Raising a lower bound a few operators at a time: 5 electrons in 4 orbitals of the aminomethyl radical with its H3–C–N–H5 dihedral at 0°

The aminomethyl radical (CH₄N, SMILES [CH2]N), turned about its C–N bond so that the dihedral H3–C–N–H5 is 0° (from 41°). Bond lengths in Å: C–N 1.39. We keep 5 electrons in 4 atom-centred combinations of ROHF/def2-SVP orbitals of the doublet, and freeze the other 12. They are 1 = sp(C→N), 2 = sp(N→C), 3 = sp(N), 4 = p(C).

Let a_p and b_p remove an up and a down electron from orbital p, and E_pq = a_p†a_q + b_p†b_q. Then H = Σ h_pq E_pq + ½ Σ (pq|rs) (E_pq E_rs − δ_qr E_ps) is defined by these rounded integrals, with h_pq = h_qp and (pq|rs) = (qp|rs) = (rs|pq). Any others are set to zero. That can drop small repulsion integrals, apart from their mean field, which we add to h. With that and the rounding, this H is only a model of the active space. Energies are in millihartree.
h11 = −2277, h22 = −2836, h33 = −2462, h44 = −1880, h12 = −548, h13 = −31, h14 = −19, h23 = −124, h24 = 58, h34 = 115
(11|11) = 795, (11|22) = 545, (11|33) = 393, (11|44) = 560, (22|22) = 956, (22|33) = 661, (22|44) = 374, (33|33) = 699, (33|44) = 301, (44|44) = 559
(12|12) = 17, (13|13) = 8, (14|14) = 53, (23|23) = 62, (24|24) = 3, (34|34) = 3
(11|12) = 29, (11|13) = −26, (11|23) = 15, (11|24) = −4, (11|34) = −8, (22|12) = 15, (22|13) = −2, (22|23) = 24, (22|24) = −19, (22|34) = −14, (33|12) = −6, (33|13) = 16, (33|14) = −5, (33|23) = 35, (33|24) = −13, (33|34) = −8, (44|12) = 3, (44|13) = −18, (44|14) = 14, (44|23) = 8, (44|24) = 3, (44|34) = 2
(12|13) = −3, (12|23) = 2, (12|24) = −2, (12|34) = −3, (13|14) = −7, (13|23) = 3, (13|24) = −2, (14|23) = −11, (14|34) = −2, (23|24) = −5, (23|34) = −3

E₀ is the lowest energy of this finite-basis H for N↑ = 3 up and N↓ = 2 down electrons. Write u_p = a_p†a_p and d_p = b_p†b_p for the occupations. ⟨H⟩ is linear in the moments, the expectation values of normal-ordered products, which make up the reduced density matrices (RDMs). As H is real, we can take the state to be real, so that a product and its adjoint have the same moment. Minimizing ⟨H⟩ over all values of the moments that meet a chosen set of necessary conditions is a semidefinite program, and gives a lower bound (the variational 2-RDM method, or bootstrap).

The N-representability conditions that we impose are:
- Sum rules: ⟨(N↑ − 3)X⟩ = ⟨(N↓ − 2)X⟩ = 0, where X is 1, a_p†a_q or b_p†b_q.
- Box bounds: a product of occupations has a moment between 0 and 1, and any other moment is within ±0.5.
- ⟨A†A⟩ ≥ 0 for each single operator A that is a product of one or two creators or annihilators.
- The square O†O has ⟨O†O⟩ ≥ 0 for every real combination O of the operators in a chosen basis, so that their moment matrix ⟨A†B⟩ is positive semidefinite. It has a block for each way of changing N↑ and N↓: a†a (with b†b and 1), a†b, b†a, aa, ba, bb, a†a†, a†b†, b†b†, a, b, a† and b†. Complete blocks give the P (pair), Q (hole pair) and G (particle–hole) conditions.

This H is small enough to diagonalize, so we do that first. To make a trial state, we take the main kets of the exact lowest state, and optimize and round their amplitudes. This trial state, which we don't normalize, gives an upper bound. In its kets, pq creates the singlet pair a_p†b_q† + a_q†b_p†, pp creates a_p†b_p†, and a lone p creates a_p†.
ψ = 200|12 33 4⟩ + 194|22 33 4⟩ + 145|11 33 4⟩ + 79|22 44 3⟩ + 61|12 44 3⟩ + 35|11 44 3⟩ − 13|11 33 2⟩ + 12|22 33 1⟩ + 8|14 33 2⟩ − 8|33 44 2⟩ − 7|11 23 4⟩ − 6|11 22 4⟩ − 5|22 34 1⟩ − 4|11 24 3⟩ − 4|33 44 1⟩ − 3|11 44 2⟩ + 3|22 44 1⟩
Its energy is U ≈ −8080.084, and its correlation energy, counted from the determinant of its most occupied natural orbitals, is 17.3. The orbitals hold 0.86, 1.14, 1.90 and 1.10 electrons. By the gap we mean U minus the lower bound, and by a gain or loss a rise or fall of the lower bound. We also solve with complete blocks beforehand, and use that bound and E₀ to judge our progress and decide when to stop.

We start with the operators that act only within orbitals {1, 2} or {3, 4}:
Complete blocks: a, b, a†, b†
Block a†a: 1, u1, a1†a2, a2†a1, u2, u3, a3†a4, a4†a3, u4, d1, b1†b2, b2†b1, d2, d3, b3†b4, b4†b3, d4
Block a†b: a1†b1, a1†b2, a2†b1, a2†b2, a3†b3, a3†b4, a4†b3, a4†b4
Block b†a: b1†a1, b1†a2, b2†a1, b2†a2, b3†a3, b3†a4, b4†a3, b4†a4
Block aa: a2a1, a4a3
Block ba: b1a1, b2a1, b1a2, b2a2, b3a3, b4a3, b3a4, b4a4
Block bb: b2b1, b4b3
Block a†a†: a1†a2†, a3†a4†
Block a†b†: a1†b1†, a1†b2†, a2†b1†, a2†b2†, a3†b3†, a3†b4†, a4†b3†, a4†b4†
Block b†b†: b1†b2†, b3†b4†
The bound is then −8487.

At each step we look for single operators or small groups that would rule out the current minimizer, and shortlist them, mainly by cheap estimates that use ψ. We try each candidate by solving again, and keep the one that raises the bound most per operator. Those that we show or work through are picked afterwards: the winner, and a sample that favours large gains and violations. Choices are made before rounding, and ties or very near ties are broken arbitrarily. Gains, losses and computed bounds follow from the rounded gaps, so a very small gain or loss shows as zero. Moments, matrix entries, weights and other diagnostics are each rounded from unrounded values, so they can disagree in the last digits, or show as zero when small. Numbers are computed in floating point unless they are called proved. Proved bounds are rounded outwards, and the windows between them come from the printed numbers, as do percentages. By the minimizer we mean the optimal moments, taken near their analytic centre if they aren't unique.

In tables, O combines the new operators, and perhaps some already in the basis, so that its square has a negative average at the minimizer.

Steps 1 to 5, showing only what we keep:
step | gap | add | O | ⟨O†O⟩ | in ψ | gain
1 | 407 | a3†a1 | a3†a1 − 0.7 b2†b1 + 0.7 d2 | −1.4 | 0.01 | 91
2 | 316 | b3†b1 | b3†b1 + 0.7 u3 − 0.7 u4 | −1.4 | 0.03 | 89
3 | 227.3 | b3†b2 | b3†b2 − 0.8 a3†a4 − 0.7 a4†a3 | −1.4 | 0.07 | 52.8
4 | 174.5 | a3†a2 | a3†a2 − 0.7 d1 + 0.7 b1†b2 | −1.4 | 0.01 | 51.7
5 | 122.8 | a4†a2 | a4†a2 + 0.7 d1 − 0.7 b1†b2 | −1.4 | 0.02 | 36.9

The dual solution is a certificate: it writes ⟨H⟩ as the bound plus nonnegative terms, such as weighted squares. A term's slack is its value in ψ, so the slacks add up to the gap and show where the bound, or ψ, falls short. In a tight certificate, an operator's square can therefore have a large weight only if the operator nearly annihilates ψ. A certificate's split into squares isn't unique, so squares that we quote in different places can come from different splits.

Step 6. The gap is 85.9. We try 51 candidates, and show 8.
Terms with most slack, taking at most one from each block: 28(0.5 + ⟨u4b1†b4⟩) has 14; 28(0.5 + ⟨d4a1†a4⟩) has 14.
The off-diagonal moments that lower the minimizer's energy most, relative to ψ, are ⟨u2b2†b4⟩ = 0.5 (0.01 in ψ; coefficient −38 in ⟨H⟩, counting every term with this moment), ⟨u4b1†b4⟩ = −0.5 (0.01 in ψ; coefficient 28 in ⟨H⟩), ⟨d4a1†a4⟩ = −0.5 (0.00 in ψ; coefficient 28 in ⟨H⟩) and ⟨u3b2†b4⟩ = 0.5 (0.02 in ψ; coefficient −26 in ⟨H⟩).
add | O | ⟨O†O⟩ | in ψ | gain
a1†a4 | b3†b4 − 0.8 a1†a4 + 0.5 d3 | −0.82 | 0.38 | 15.2
b2†b4 | b2†b4 − 0.7 u3 + 0.7 u4 | −1.4 | 0.04 | 34.2
b4†b2 | u3 − u4 − b4†b2 | −1.5 | 0.52 | 33.8
a4†b1 | a4†b1 − a4†b4 | −1.0 | <0.01 | 16.1
b3†a2 | b2†a1 + 0.7 b1†a1 − 0.6 b3†a2 | −0.041 | 0.029 | 0.5
b4a1 | b4a1 + 0.7 b2a1 − 0.7 b2a2 | −1.4 | 0.04 | 22.4
a2†b4† | a2†b2† − a2†b4† + 0.9 a1†b2† | −1.5 | 0.40 | 12.2
a4†b1† | a4†b1† + a4†b4† | −1.0 | <0.01 | 16.1
We keep b2†b4, which moves an electron from p(C) to sp(N→C). The new certificate has b2†b4 in the square of a4†a2 − 0.75 d2 + 0.62 a3†a1 + 0.36 b2†b4 + …, with weight 119.

Step 7. The gap is 51.7. We try 50 candidates, and show 8.
Terms with most slack: 28(0.5 + ⟨u4b1†b4⟩) has 14; 28(0.5 + ⟨d4a1†a4⟩) has 14; 10(0.5 − ⟨u3b1†b4⟩) has 5.
Off the diagonal, the energy is lowered most by ⟨u4b1†b4⟩ = −0.5 (0.01 in ψ; coefficient 28 in ⟨H⟩), ⟨d4a1†a4⟩ = −0.5 (0.00 in ψ; coefficient 28 in ⟨H⟩), ⟨u3b1†b4⟩ = 0.5 (0.01 in ψ; coefficient −10 in ⟨H⟩) and ⟨d3a1†a4⟩ = 0.5 (0.03 in ψ; coefficient −10 in ⟨H⟩).
The minimizer has ⟨a1†b4†b3a4⟩ = 0.5 (−0.01 in ψ; coefficient −4 in ⟨H⟩), ⟨d3a1†a4⟩ = 0.5 (0.03 in ψ; coefficient −10 in ⟨H⟩), ⟨u4⟩ = 0.99, ⟨d3⟩ = 0.88, ⟨d4⟩ = 0.12, ⟨u1u4⟩ = 0.43, ⟨d3d4⟩ = 0.00 and ⟨b3†b4⟩ = −0.31. For O = b3†b4 − 0.8 a1†a4 + 0.5 d3,
⟨O†O⟩ = [⟨d4⟩ − ⟨d3d4⟩] + 0.64[⟨u4⟩ − ⟨u1u4⟩] + 0.25⟨d3⟩ − 1.6⟨a1†b4†b3a4⟩ + ⟨b3†b4⟩ − 0.8⟨d3a1†a4⟩ = 0.12 + 0.36 + 0.22 − 0.80 − 0.31 − 0.40 = −0.81, against 0.38 in ψ.
Adding a1†a4 would constrain ⟨d4a1†a4⟩, ⟨d3a1†a4⟩, ⟨a1†b4†b3a4⟩ and ⟨a1†b3†b4a4⟩, whose box-bound terms have slack 14 + 5 + 2 + 2 = 23. It gains 15.2.
Other candidates:
add | O | ⟨O†O⟩ | in ψ | gain
a4†a1 | a4†a1 − 0.8 b3†b4 − 0.5 d3 | −1.2 | 0.04 | 23.0
b1†b4 | b1†b4 − 0.7 a3†a4 − 0.7 a4†a3 | −1.3 | 0.07 | 23.4
b4†b1 | b4†b1 − 0.9 a3†a4 − 0.9 a4†a3 | −1.4 | 0.39 | 23.1
b4†b2 | b3†b2 − 0.8 u1 + 0.7 a1†a2 − 0.5 b4†b2 | −0.067 | 0.020 | 1.7
a4†b1 | a4†b1 − a4†b4 | −1.0 | <0.01 | 16.5
b1†a3 | b3†a4 − 0.8 b1†a3 − 0.7 b4†a4 − 0.4 b4†a3 | −0.27 | 0.64 | 4.7
a4†b1† | a4†b1† + a4†b4† | −1.0 | <0.01 | 16.4
We keep b1†b4, which moves an electron from p(C) to sp(C→N). The operator b1†b4 + 1.2 b2†b4 puts an electron into the bonding combination of sp(C→N) and sp(N→C), φ1 + 1.2φ2 (where φ_p is orbital p), which already holds 0.99 down electrons. So its square averages to only 0.0049 in ψ, against 0.067 for b1†b4 alone. The new certificate has b1†b4 in the square of d2 + 0.98 b2†b4 + 0.7 b1†b4 − 1.03 + …, with weight 41.

Step 8. The gap is 28.25. We try 51 candidates.
Slack in each block or other part of the certificate, leaving out any that rounds to zero: box bounds 22.9, a†a 4.2, a†b 0.2, b†a 0.3, ba 0.1, bb 0.1, a†b† 0.4, b†b† 0.1.
Off the diagonal, the energy is lowered most by ⟨d4a1†a4⟩ = −0.5 (0.00 in ψ; coefficient 28 in ⟨H⟩), ⟨d3a1†a4⟩ = 0.5 (0.03 in ψ; coefficient −10 in ⟨H⟩), ⟨b3†b4⟩ = −0.311 (−0.294 in ψ; coefficient 230 in ⟨H⟩) and ⟨u1b1†b3⟩ = 0.05 (0.00 in ψ; coefficient −52 in ⟨H⟩).
As a check, we then solve for each operator not yet in block a†a, with these gains: a1†a3 → 0.54; a1†a4 → 15.78; a2†a3 → 0.50; a2†a4 → 0.64; a4†a1 → 23.02; b1†b3 → 1.44; b2†b3 → 1.02; b4†b1 → 1.40; b4†b2 → 2.13.
And for each not yet in block a†b: a1†b3 → 7.03; a1†b4 → 16.25; a2†b3 → 0.24; a2†b4 → 0.32; a3†b1 → 0.62; a3†b2 → 0.36; a4†b1 → 0.34; a4†b2 → 0.07.
And for each not yet in block b†a: b1†a3 → 0.13; b1†a4 → 0.02; b2†a3 → 0.13; b2†a4 → 0.01; b3†a1 → 5.67; b3†a2 → 0.22; b4†a1 → 2.90; b4†a2 → 0.24.
And for each not yet in block ba: b3a1 → 2.98; b4a1 → 13.62; b3a2 → 0.17; b4a2 → 0.22; b1a3 → 0.18; b2a3 → 0.14; b1a4 → 0.00; b2a4 → 0.00.
And for each not yet in block bb: b3b1 → 0.02; b4b1 → 0.01; b3b2 → 0.05; b4b2 → 0.02.
And for each not yet in block a†b†: a1†b3† → 7.00; a1†b4† → 16.59; a2†b3† → 0.59; a2†b4† → 0.43; a3†b1† → 0.50; a3†b2† → 0.53; a4†b1† → 0.13; a4†b2† → 0.11.
The best of these is also the best of our candidates. We keep a4†a1, which moves an electron from sp(C→N) to p(C). The new certificate has a4†a1 in the square of a4†a1 − 0.45 a4†a2 − 0.26 a3†a2 − 0.24 u2 + …, with weight 197, and its cross terms with a4†a1 supply −179 of the coefficient −1096 of ⟨a1†a2⟩ in ⟨H⟩.

If a square averages to −v at the minimizer, forcing it up to zero should raise the bound by about kv²/2, where k is its stiffness. A new operator often gains more than that, since it allows other squares too. One extra solve gives the stiffness of every square: 1/k = gᵀ(∇²Φ)⁻¹g, where g is the gradient of that average with respect to the independent moments, and Φ = −μ Σ log det is the interior-point solver's barrier, summed over the blocks and scalar inequalities, at the central path's point with μ = gap/200. These estimates can be a poor guide, so we leave them out at steps where box bounds account for much of the gap.

Step 9. The gap is 5.23. We try 51 candidates, and show 11.
Terms with most slack: the square of d2 − 0.92 a4†a2 − 0.81 u1 − 0.62 b2†b1 + … with weight 154 has 2.2.
(a) The minimizer has ⟨u1b2†b3⟩ = 0.032 (−0.001 in ψ; coefficient 30 in ⟨H⟩) and ⟨u1b2†b4⟩ = −0.03 (0.01 in ψ; coefficient −8 in ⟨H⟩). For A = b3†b2, B = u1, C = a1†a2 and D = b4†b2,
⟨A†A⟩ = ⟨d2⟩ − ⟨d2d3⟩ = 0.074
⟨A†B⟩ = ⟨u1b2†b3⟩ = 0.032, ⟨B†B⟩ = ⟨u1⟩ = 0.440
⟨A†C⟩ = ⟨a1†b2†b3a2⟩ = 0.028, ⟨B†C⟩ = ⟨a1†a2⟩ = 0.484, ⟨C†C⟩ = ⟨u2⟩ − ⟨u1u2⟩ = 0.560
⟨A†D⟩ = −⟨d2b3†b4⟩ = 0.190, ⟨B†D⟩ = ⟨u1b2†b4⟩ = −0.035, ⟨C†D⟩ = ⟨a1†b2†b4a2⟩ = 0.039, ⟨D†D⟩ = ⟨d2⟩ − ⟨d2d4⟩ = 0.51
So O = A − 0.7B + 0.6C − 0.5D has ⟨O†O⟩ = −0.037, against 0.018 in ψ.
Adding b4†b2 would give the enlarged matrix the lowest eigenvalue −0.039, whose eigenvector's square has stiffness 1400, which suggests a gain of 1.1. It gains 2.32.
(b) The minimizer has ⟨a1†b4†b2a2⟩ = −0.04 (0.01 in ψ; coefficient −4 in ⟨H⟩) and ⟨a1†b4†b1a2⟩ = 0.033 (0.005 in ψ; coefficient 0 in ⟨H⟩). For A = a1†b1, B = a1†b2 and C = a2†b4,
⟨A†A⟩ = ⟨d1⟩ − ⟨u1d1⟩ = 0.27
⟨A†B⟩ = ⟨b1†b2⟩ − ⟨u1b1†b2⟩ = 0.279, ⟨B†B⟩ = ⟨d2⟩ − ⟨u1d2⟩ = 0.29
⟨A†C⟩ = −⟨a1†b4†b1a2⟩ = −0.033, ⟨B†C⟩ = −⟨a1†b4†b2a2⟩ = 0.039, ⟨C†C⟩ = ⟨d4⟩ − ⟨u2d4⟩ = 0.03
So O = A − B + C has ⟨O†O⟩ = −0.11, against 0.035 in ψ.
Adding a2†b4 would give eigenvalue −0.055 and stiffness 210, so we expect 0.32. It gains 0.47.
Gains from other candidates: b1†b3 → 2.19; b1†b3 and b2†b3 → 2.97; b1†b3, b2†b3 and b4†b2 → 3.35; b4†b1 → 2.09; a3†b1 → 0.54; b3†a1 → 0.83; b3†a1 and b3†a2 → 0.95; a1†b3† and a2†b4† → 2.25; a1†b4† → 0.82.
We keep b4†b2, which moves an electron from sp(N→C) to p(C). The operator b4†b2 − 3 b3†b2 puts an electron into the bonding combination of p(C) and sp(N), φ4 − 3φ3, which already holds 1.00 down electrons. So its square averages to only 0.017 in ψ, against 0.52 for b4†b2 alone. The new certificate has b4†b2 in the square of d2 + 0.83 b3†b2 + 0.71 b1†b2 − 0.32 b4†b2 + …, with weight 157.

Step 10. The gap is 2.912. We try 51 candidates, and show 7.
Off the diagonal, the energy is lowered most by ⟨b3†b4⟩ = −0.304 (−0.294 in ψ; coefficient 230 in ⟨H⟩), ⟨b2†b3⟩ = 0.007 (0.003 in ψ; coefficient −248 in ⟨H⟩) and ⟨u1b1†b3⟩ = 0.024 (0.004 in ψ; coefficient −52 in ⟨H⟩).
The minimizer has ⟨a1†b1†b3a2⟩ = 0.022 (0.006 in ψ; coefficient −6 in ⟨H⟩) and ⟨u1b1†b3⟩ = 0.024 (0.004 in ψ; coefficient −52 in ⟨H⟩). For A = b2†a2, B = b1†a2, C = b3†a1 and D = b1†a1,
⟨A†A⟩ = ⟨u2⟩ − ⟨u2d2⟩ = 0.2743
⟨A†B⟩ = −⟨u2b1†b2⟩ = −0.2817, ⟨B†B⟩ = ⟨u2⟩ − ⟨u2d1⟩ = 0.294
⟨A†C⟩ = −⟨a1†b2†b3a2⟩ = 0.0046, ⟨B†C⟩ = −⟨a1†b1†b3a2⟩ = −0.0220, ⟨C†C⟩ = ⟨u1⟩ − ⟨u1d3⟩ = 0.035
⟨A†D⟩ = −⟨a1†b2†b1a2⟩ = −0.2786, ⟨B†D⟩ = ⟨a1†a2⟩ − ⟨d1a1†a2⟩ = 0.2865, ⟨C†D⟩ = −⟨u1b1†b3⟩ = −0.024, ⟨D†D⟩ = ⟨u1⟩ − ⟨u1d1⟩ = 0.292
So O = A + 0.6B + 0.5C + 0.4D has ⟨O†O⟩ = −0.0060, against 0.0065 in ψ.
Adding b3†a1 would give eigenvalue −0.0052 and stiffness 3500, so we expect 0.047. It gains 0.096.
Other candidates:
add | lowest eigenvector of the enlarged matrix | eigenvalue −v | eigenvector's square in ψ | k | kv²/2 | gain
b1†b3 | 0.5 b1†b4 + 0.4 u2 − 0.3 a2†a1 + 0.3 b1†b3 + … | −0.018 | 0.0027 | 4400 | 0.71 | 0.864
b4†b1 | 0.5 b4†b1 − 0.4 u3 + 0.3 u2 − 0.3 b4†b2 + … | −0.014 | 0.0019 | 890 | 0.087 | 0.692
a4†b1 | 0.7 a4†b1 + 0.3 a2†b2 + 0.3 a1†b2 + 0.3 a1†b1 + … | −0.016 | 0.0007 | 2000 | 0.26 | 0.302
b3a1 | 0.6 b1a1 − 0.5 b1a2 + 0.4 b2a2 − 0.07 b3a1 + … | −0.0017 | 0.0019 | 120000 | 0.17 | 0.275
b3a1, b4a2 | 0.6 b4a2 + 0.5 b1a2 − 0.4 b1a1 − 0.3 b2a2 + … | −0.014 | 0.0015 | 2000 | 0.20 | 0.367
a1†b4† | 0.7 a4†b4† + 0.6 a3†b3† − 0.2 a2†b1† + 0.1 a1†b4† + … | −0.0048 | 0.0012 | 27000 | 0.31 | 0.446
We keep b1†b3, which moves an electron from sp(N) to sp(C→N). The operator b1†b3 + 3 b1†b4 takes an electron from the antibonding combination of sp(N) and p(C), φ3 + 3φ4, which holds only 0.004 down electrons. So its square averages to only 0.024 in ψ, against 0.52 for b1†b3 alone.

Step 11. The gap is 2.048. We try 52 candidates, and show 11.
Terms with most slack: the square of u2 − 0.97 d4 − 0.97 a4†a1 − 0.74 a2†a1 + … with weight 125 has 0.5; the square of b1a1 − 0.71 b1a2 − 0.69 b2a1 + 0.67 b2a2 + … with weight 140 has 0.13.
Off the diagonal, the energy is lowered most by ⟨b2†b3⟩ = 0.009 (0.003 in ψ; coefficient −248 in ⟨H⟩), ⟨b3†b4⟩ = −0.301 (−0.294 in ψ; coefficient 230 in ⟨H⟩), ⟨a2†a4⟩ = −0.040 (−0.031 in ψ; coefficient 116 in ⟨H⟩) and ⟨a1†b4†b1a4⟩ = −0.018 (−0.010 in ψ; coefficient 106 in ⟨H⟩).
The minimizer has ⟨d2a2†a4⟩ = −0.0275 (−0.018 in ψ; coefficient −38 in ⟨H⟩), ⟨d2⟩ = 0.5800, ⟨u1d2⟩ = 0.291, ⟨u2d2⟩ = 0.293, ⟨u4d2⟩ = 0.578, ⟨d2a1†a2⟩ = 0.287 and ⟨d2a1†a4⟩ = 0.0186. For O = a4†b2 − 0.7 a2†b2 − 0.6 a1†b2,
⟨O†O⟩ = [⟨d2⟩ − ⟨u4d2⟩] + 0.49[⟨d2⟩ − ⟨u2d2⟩] + 0.36[⟨d2⟩ − ⟨u1d2⟩] + 1.4⟨d2a2†a4⟩ + 1.2⟨d2a1†a4⟩ − 0.84⟨d2a1†a2⟩ = 0.0020 + 0.1406 + 0.1040 − 0.0385 + 0.0223 − 0.2411 = −0.0107, against 0.0015 in ψ.
Adding a4†b2 would give eigenvalue −0.0073 and stiffness 2700, so we expect 0.072. It gains 0.148.
Other candidates:
add | eigenvector | −v | in ψ | k | kv²/2 | gain
a1†a4 | 0.5 u4 + 0.4 b2†b4 + 0.4 b1†b4 + 0.1 a1†a4 + … | −0.0068 | 0.0017 | 20000 | 0.46 | 0.558
b2†b3 | 0.5 b2†b3 + 0.5 b2†b4 − 0.3 u1 − 0.3 b1†b4 + … | −0.0051 | 0.0016 | 2400 | 0.031 | 0.167
a1†b3 | 0.8 a4†b3 − 0.5 a3†b4 − 0.2 a1†b2 + 0.1 a1†b3 + … | −0.0045 | 0.0012 | 34000 | 0.34 | 0.451
a1†b3, a2†b3 | 0.5 a4†b4 + 0.5 a2†b3 − 0.5 a3†b4 + 0.5 a1†b3 + … | −0.025 | 0.0023 | 730 | 0.23 | 0.496
a1†b4 | 0.7 a4†b3 − 0.5 a3†b4 − 0.3 a1†b2 − 0.3 a1†b4 + … | −0.0042 | 0.00083 | 41000 | 0.36 | 0.425
a3†b2 | 0.7 a3†b2 + 0.4 a2†b2 + 0.4 a1†b2 + 0.3 a1†b1 + … | −0.0053 | 0.00051 | 2700 | 0.038 | 0.059
b1†a3 | 0.6 b2†a1 − 0.6 b2†a2 − 0.5 b1†a2 + 0.03 b1†a3 + … | −0.00054 | 0.00078 | 310000 | 0.045 | 0.061
b1a3 | 0.6 b1a2 − 0.5 b2a2 − 0.4 b1a1 + 0.05 b1a3 + … | −0.00072 | 0.0013 | 240000 | 0.062 | 0.119
a1†b4† | 0.8 a4†b4† + 0.6 a3†b3† + 0.1 a1†b2† + 0.1 a1†b4† + … | −0.0049 | 0.0011 | 32000 | 0.38 | 0.608
a1†b4†, a2†b4† | 0.5 a4†b3† − 0.5 a2†b4† − 0.5 a3†b3† − 0.5 a1†b4† + … | −0.025 | 0.0023 | 740 | 0.23 | 0.658
We keep a1†b4†, which puts a pair into sp(C→N) and p(C). To see why a4†b4† and a1†b4† go together, note that a4†b4†|11 33 2⟩ = a1†b4†|12 33 4⟩. These kets have amplitudes −13 and 200 in ψ, so they cancel in a4†b4† + 0.065 a1†b4†. Its square averages to 0.000004 in ψ, against 0.0021 for a4†b4† alone. The new certificate has a1†b4† in the square of a4†b4† + 0.33 a1†b2† + 0.27 a3†b3† + 0.25 a1†b1† + 0.09 a1†b4† + …, with weight 237, and its cross terms with a1†b4† supply −11 of the coefficient −38 of ⟨b1†b4⟩ in ⟨H⟩.

Step 12. The gap is 1.440. We try 51 candidates, and show 7.
Off the diagonal, the energy is lowered most by ⟨b3†b4⟩ = −0.298 (−0.294 in ψ; coefficient 230 in ⟨H⟩), ⟨a1†b4†b1a4⟩ = −0.016 (−0.010 in ψ; coefficient 106 in ⟨H⟩) and ⟨d1a1†a3⟩ = 0.018 (0.010 in ψ; coefficient −52 in ⟨H⟩).
The minimizer has ⟨d4⟩ = 0.1031 (0.1000 in ψ) and ⟨b2†b4⟩ = 0.0170 (0.0155 in ψ; coefficient 116 in ⟨H⟩). For A = a4†b4†, B = a4†b2† and C = a1†b4†,
⟨A†A⟩ = 1 − ⟨u4⟩ − ⟨d4⟩ + ⟨u4d4⟩ = 0.0028
⟨A†B⟩ = −⟨b2†b4⟩ + ⟨u4b2†b4⟩ = −0.0017, ⟨B†B⟩ = 1 − ⟨u4⟩ − ⟨d2⟩ + ⟨u4d2⟩ = 0.0028
⟨A†C⟩ = −⟨a1†a4⟩ + ⟨d4a1†a4⟩ = −0.037, ⟨B†C⟩ = ⟨a1†b4†b2a4⟩ = −0.016, ⟨C†C⟩ = 1 − ⟨u1⟩ − ⟨d4⟩ + ⟨u1d4⟩ = 0.49
So O = A + 0.7B + 0.1C has ⟨O†O⟩ = −0.0029, against 0.00088 in ψ.
Adding a4†b2† would give eigenvalue −0.0050 and stiffness 5300, so we expect 0.066. It gains 0.135.
Other candidates:
add | eigenvector | −v | in ψ | k | kv²/2 | gain
a1†a3 | 0.6 a4†a3 + 0.3 b3†b1 − 0.3 b3†b2 + 0.08 a1†a3 + … | −0.0031 | 0.00087 | 21000 | 0.10 | 0.256
b2†b3 | 0.5 b2†b3 + 0.4 b2†b4 − 0.4 u1 − 0.3 a2†a1 + … | −0.0056 | 0.0011 | 2200 | 0.034 | 0.214
b4†b1 | 0.5 b4†b1 − 0.4 b3†b1 − 0.3 a3†a4 + 0.3 u1 + … | −0.0045 | 0.00091 | 7800 | 0.079 | 0.296
a1†b4 | 0.6 a4†b3 − 0.5 a1†b2 + 0.5 a1†b1 − 0.2 a1†b4 + … | −0.0012 | 0.00015 | 74000 | 0.053 | 0.067
b2†a3 | 0.7 b2†a1 − 0.5 b2†a2 + 0.4 b1†a1 − 0.04 b2†a3 + … | −0.00054 | 0.00059 | 380000 | 0.055 | 0.090
a2†a4† | 0.7 a2†a4† − 0.7 a3†a4† + 0.3 a1†a2† | −0.00054 | 0 | 180000 | 0.026 | 0.026
We keep b4†b1, which moves an electron from sp(C→N) to p(C). The operator b4†b1 − 0.8 b4†b2 takes an electron from the antibonding combination of sp(C→N) and sp(N→C), φ1 − 0.8φ2, which holds only 0.008 down electrons. So its square averages to only 0.011 in ψ, against 0.38 for b4†b1 alone. The new certificate has b4†b1 in the square of b3†b1 − 0.89 b4†b1 + 0.44 b3†b2 + 0.35 b4†b2 − 0.28 a4†a1 + …, with weight 119, and its cross terms with b4†b1 supply 60 of the coefficient 106 of ⟨a1†b4†b1a4⟩ in ⟨H⟩.

Step 13. The gap is 1.144. We try 51 candidates.
Slack by part: a†a 0.87, a†b 0.03, b†a 0.07, ba 0.06, a†b† 0.11.
As a check, we then solve for each operator not yet in block a†a, with these gains: a1†a3 → 0.299; a1†a4 → 0.320; a2†a3 → 0.267; a2†a4 → 0.313; b2†b3 → 0.053.
And for each not yet in block a†b: a1†b3 → 0.060; a1†b4 → 0.046; a2†b3 → 0.050; a2†b4 → 0.038; a3†b1 → 0.158; a3†b2 → 0.012; a4†b1 → 0.099; a4†b2 → 0.077.
And for each not yet in block b†a: b1†a3 → 0.102; b1†a4 → 0.030; b2†a3 → 0.110; b2†a4 → 0.036; b3†a1 → 0.001; b3†a2 → 0.018; b4†a1 → 0.001; b4†a2 → 0.016.
And for each not yet in block ba: b3a1 → 0.009; b4a1 → 0.006; b3a2 → 0.008; b4a2 → 0.009; b1a3 → 0.080; b2a3 → 0.077; b1a4 → 0.043; b2a4 → 0.036.
And for each not yet in block bb: b3b1 → 0.002; b4b1 → 0.001; b3b2 → 0.003; b4b2 → 0.002.
And for each not yet in block a†a†: a1†a3† → 0.012; a1†a4† → 0.026; a2†a3† → 0.026; a2†a4† → 0.012.
And for each not yet in block a†b†: a1†b3† → 0.053; a2†b3† → 0.088; a2†b4† → 0.074; a3†b1† → 0.009; a3†b2† → 0.237; a4†b1† → 0.158; a4†b2† → 0.132.
The best of these is also the best of our candidates. We keep a1†a4, which moves an electron from p(C) to sp(C→N).

Step 14. The gap is 0.824. We try 50 candidates, and show 8.
Slack by part: a†a 0.66, a†b 0.02, b†a 0.04, ba 0.05, a†b† 0.05.
Terms with most slack: the square of u1 − 0.93 u2 + 0.91 a2†a1 + 0.87 d1 + … with weight 214 has 0.20; the square of b1a1 − 0.74 b2a1 + 0.62 b2a2 − 0.62 b1a2 + … with weight 104 has 0.05.
(a) The minimizer has ⟨a2†b4†b3a4⟩ = 0.015 (0.010 in ψ; coefficient 0 in ⟨H⟩) and ⟨a1†b4†b3a4⟩ = −0.0082 (−0.0115 in ψ; coefficient −4 in ⟨H⟩). For A = a4†b3†, B = a2†b4† and C = a1†b4†,
⟨A†A⟩ = 1 − ⟨u4⟩ − ⟨d3⟩ + ⟨u4d3⟩ = 0.0006
⟨A†B⟩ = ⟨a2†b4†b3a4⟩ = 0.0148, ⟨B†B⟩ = 1 − ⟨u2⟩ − ⟨d4⟩ + ⟨u2d4⟩ = 0.403
⟨A†C⟩ = ⟨a1†b4†b3a4⟩ = −0.0082, ⟨B†C⟩ = −⟨a1†a2⟩ + ⟨d4a1†a2⟩ = −0.438, ⟨C†C⟩ = 1 − ⟨u1⟩ − ⟨d4⟩ + ⟨u1d4⟩ = 0.491
So O = A − 0.4B − 0.37C has ⟨O†O⟩ = −0.0031, against 0.0020 in ψ.
Adding a2†b4† would give eigenvalue −0.0035 and stiffness 1200, so we expect 0.007. It gains 0.053.
(b) The minimizer has ⟨a3†b3†b2a4⟩ = 0.0006 (−0.0004 in ψ; coefficient −6 in ⟨H⟩) and ⟨a3†b3†b1a4⟩ = 0.0001 (0.0006 in ψ; coefficient 0 in ⟨H⟩). For A = a4†a3, B = b3†b1, C = b3†b2 and D = a1†a3,
⟨A†A⟩ = ⟨u3⟩ − ⟨u3u4⟩ = 0.00312
⟨A†B⟩ = ⟨a3†b3†b1a4⟩ = 0.00010, ⟨B†B⟩ = ⟨d1⟩ − ⟨d1d3⟩ = 0.03433
⟨A†C⟩ = ⟨a3†b3†b2a4⟩ = 0.00056, ⟨B†C⟩ = ⟨b1†b2⟩ − ⟨d3b1†b2⟩ = 0.04716, ⟨C†C⟩ = ⟨d2⟩ − ⟨d2d3⟩ = 0.0674
⟨A†D⟩ = −⟨u3a1†a4⟩ = −0.0366, ⟨B†D⟩ = ⟨a1†b1†b3a3⟩ = −0.0096, ⟨C†D⟩ = ⟨a1†b2†b3a3⟩ = 0.0099, ⟨D†D⟩ = ⟨u3⟩ − ⟨u1u3⟩ = 0.561
So O = A + 0.9B − 0.6C + 0.1D has ⟨O†O⟩ = −0.00086, against 0.0014 in ψ.
Adding a1†a3 would give eigenvalue −0.0027 and stiffness 39000, so we expect 0.14. It gains 0.287.
Gains from other candidates: a2†a3 → 0.278; b1†a4 → 0.015; b2†a3 → 0.098; b1a3 → 0.094; b2a3 → 0.092; a4†b1† → 0.058.
We keep a1†a3, which moves an electron from sp(N) to sp(C→N).

Step 15. The gap is 0.537. We try 51 candidates, and show 6.
Terms with most slack: the square of u2 − 0.79 a2†a1 + 0.75 a1†a2 − 0.7 d1 + … with weight 292 has 0.15; the square of b1a1 − 0.87 b2a1 + 0.63 b2a2 − 0.5 b1a2 + … with weight 77 has 0.037.
add | eigenvector | −v | in ψ | k | kv²/2 | gain
a2†a3 | 0.6 b3†b4 + 0.4 a2†a3 + 0.3 a1†a3 + 0.3 b2†b1 + … | −0.0039 | 0.0018 | 1000 | 0.008 | 0.039
b2†b3 | 0.4 b2†b4 + 0.4 b2†b3 − 0.3 u1 + 0.3 a1†a2 + … | −0.00065 | 0.00036 | 52000 | 0.011 | 0.042
a3†b1 | 0.8 a3†b1 − 0.4 a2†b2 − 0.4 a1†b1 + 0.2 a4†b3 + … | −0.0022 | 0.00033 | 6400 | 0.015 | 0.027
b2†a3 | 0.7 b2†a1 + 0.5 b1†a1 − 0.4 b1†a2 − 0.016 b2†a3 + … | −0.000093 | 0.00013 | 3200000 | 0.014 | 0.017
a2†b3† | 0.6 a3†b3† + 0.6 a2†b3† − 0.4 a4†b3† + 0.2 a4†b4† + … | −0.0020 | 0.00059 | 7900 | 0.016 | 0.040
a3†b2† | 0.8 a3†b2† − 0.4 a1†b2† + 0.4 a2†b1† − 0.2 a2†b2† + … | −0.0022 | 0.00025 | 6000 | 0.015 | 0.031
We keep b2†b3, which moves an electron from sp(N) to sp(N→C). The operator b2†b3 + 3 b2†b4 takes an electron from the antibonding combination of sp(N) and p(C), φ3 + 3φ4, which holds only 0.004 down electrons. So its square averages to only 0.021 in ψ, against 0.39 for b2†b3 alone. The new certificate has b2†b3 in the square of a4†a1 − 0.75 b3†b2 − 0.69 b2†b4 − 0.43 b2†b3 + …, with weight 72, and its cross terms with b2†b3 supply 43 of the coefficient 230 of ⟨b3†b4⟩ in ⟨H⟩.

Step 16. The gap is 0.495. We try 47 candidates, and show 12.
(a) The minimizer has ⟨a2†b1†b2a3⟩ = −0.014 (−0.010 in ψ; coefficient 4 in ⟨H⟩). For A = a3†b2†, B = a1†b2† and C = a2†b1†,
⟨A†A⟩ = 1 − ⟨u3⟩ − ⟨d2⟩ + ⟨u3d2⟩ = 0.0004
⟨A†B⟩ = −⟨a1†a3⟩ + ⟨d2a1†a3⟩ = −0.0111, ⟨B†B⟩ = 1 − ⟨u1⟩ − ⟨d2⟩ + ⟨u1d2⟩ = 0.2701
⟨A†C⟩ = ⟨a2†b1†b2a3⟩ = −0.0140, ⟨B†C⟩ = ⟨a1†b2†b1a2⟩ = 0.2786, ⟨C†C⟩ = 1 − ⟨u2⟩ − ⟨d1⟩ + ⟨u2d1⟩ = 0.2881
So O = A − 0.6B + 0.6C has ⟨O†O⟩ = −0.0027, against 0.00028 in ψ.
Adding a3†b2† would give eigenvalue −0.0022 and stiffness 7100, so we expect 0.017. It gains 0.029.
(b) The minimizer has ⟨d4a2†a3⟩ = 0.0004 (−0.0019 in ψ; coefficient 16 in ⟨H⟩), ⟨u2d4⟩ = 0.0699 (0.0672 in ψ), ⟨d4a1†a2⟩ = 0.0481 (0.0462 in ψ; coefficient 6 in ⟨H⟩), ⟨d4⟩ = 0.1017, ⟨u1d4⟩ = 0.033, ⟨u3d4⟩ = 0.1014 and ⟨d4a1†a3⟩ = 0.0030. For O = a2†b4 + 0.9 a3†b4 + 0.7 a1†b4,
⟨O†O⟩ = [⟨d4⟩ − ⟨u2d4⟩] + 0.81[⟨d4⟩ − ⟨u3d4⟩] + 0.49[⟨d4⟩ − ⟨u1d4⟩] − 1.8⟨d4a2†a3⟩ − 1.4⟨d4a1†a2⟩ − 1.26⟨d4a1†a3⟩ = 0.0318 + 0.0002 + 0.0337 − 0.0007 − 0.0673 − 0.0038 = −0.0061, against 0.00065 in ψ.
Adding a1†b4 and a2†b4 would give eigenvalue −0.0030 and stiffness 10000, so we expect 0.045. They gain 0.085, and separately they gain 0.016 and 0.026.
(c) For A = a1†a2† and B = a2†a4†,
⟨A†A⟩ = 1 − ⟨u1⟩ − ⟨u2⟩ + ⟨u1u2⟩ = 0
⟨A†B⟩ = ⟨a1†a4⟩ − ⟨u2a1†a4⟩ = 0.00007, ⟨B†B⟩ = 1 − ⟨u2⟩ − ⟨u4⟩ + ⟨u2u4⟩ = 0
So O = A − B has ⟨O†O⟩ = −0.00014, against 0 in ψ.
Adding a2†a4† would give eigenvalue −0.000076 and stiffness 760000, so we expect 0.002. It gains 0.003.
Gains from other candidates: a2†a3 → 0.040; a2†a4 → 0.033; a1†b3 → 0.030; a2†b4 → 0.026; b2†a3 → 0.018; b4a1 and b2a3 → 0.026; a2†b3† → 0.038; a2†b4† → 0.030; a4†b1† → 0.008.
We keep a1†b4 and a2†b4. Note that a2†b4|12 44 3⟩ = −a1†b4|22 44 3⟩. These kets have amplitudes 61 and 79 in ψ, so they cancel in a2†b4 + 0.77 a1†b4. Its square averages to 0.0010 in ψ, against 0.033 for a2†b4 alone. The new certificate has a1†b4 in the square of a2†b4 + 0.87 a1†b4 − 0.65 a4†b3 + 0.47 a3†b4 + …, with weight 28, and its cross terms with a1†b4 supply −23 of the coefficient −36 of ⟨d4a1†a3⟩ in ⟨H⟩.

With 17 operators added, the bound is −8080.494 and the gap is 0.410. We stop here, because little is left to gain in this way.

To judge what completing one block would gain, we can add up kv²/2 over the negative eigenvectors that it would have at the last minimizer:
block | lowest eigenvalue | Σ kv²/2 | gain
a†a | −0.00036 | 0.017 | 0.065
a†b | −0.0012 | 0.042 | 0.190
b†a | −0.00074 | 0.024 | 0.074
aa | 0.0011 | 0 | 0.000
ba | −0.00087 | 0.029 | 0.069
bb | −0.000094 | 0.004 | 0.004
a†a† | −0.00017 | 0.007 | 0.010
a†b† | −0.0012 | 0.045 | 0.191
b†b† | −0.000094 | 0.004 | 0.004
Completing every block, which gives all of P, Q and G, would leave a gap of 0.165. Adding the T1 and T2 conditions as well, ⟨O†O + OO†⟩ ≥ 0 for every cubic O, would leave 0.110.

To see which of the first 15 choices still matter, we take each out of the final basis in turn:
operators | gain when added | loss if removed now
a3†a1 | 91 | 8.01
b3†b1 | 89 | 0.413
b3†b2 | 52.8 | 0.162
a3†a2 | 51.7 | 26.90
a4†a2 | 36.9 | 19.13
b2†b4 | 34.2 | 0.099
b1†b4 | 23.4 | 0.073
a4†a1 | 23.02 | 0.166
b4†b2 | 2.32 | 0.064
b1†b3 | 0.864 | 0.120
a1†b4† | 0.608 | 0.056
b4†b1 | 0.296 | 0.170
a1†a4 | 0.320 | 0.269
a1†a3 | 0.287 | 0.263
b2†b3 | 0.042 | 0.047

The sum-of-squares certificate for the conditions that we chose, rounded to rational numbers and verified in exact arithmetic, proves E₀ ≥ −8080.494. These are some of its main squares:
weight | operator | slack
326 | u1 + 0.8 a2†a1 − 0.61 d2 − 0.77 + … | 0.078
234 | a1†b2† + 0.44 a1†b1† − 0.4 a2†b1† − 0.35 a3†b4† + … | 0.016
213 | u2 − 0.62 d2 − 0.6 a2†a1 − 0.72 + … | 0.047
165 | d1 + 0.68 b2†b1 + 0.41 b3†b1 − 0.38 b1†b2 + … | 0.024
122 | a2†b2 − 0.62 a2†b1 + 0.57 a1†b1 − 0.33 a3†b3 + … | 0.003
104 | b2†a1 + 0.85 b1†a1 − 0.59 b1†a2 − 0.47 b2†a2 + … | 0.025

With the trial state, we have proved −8080.494 ≤ E₀ ≤ −8080.084, a window of 0.410, or 2.4% of ψ's correlation energy. Our earlier diagonalization gave E₀ ≈ −8080.194, so the lower bound is off by 0.300 and the upper by 0.110.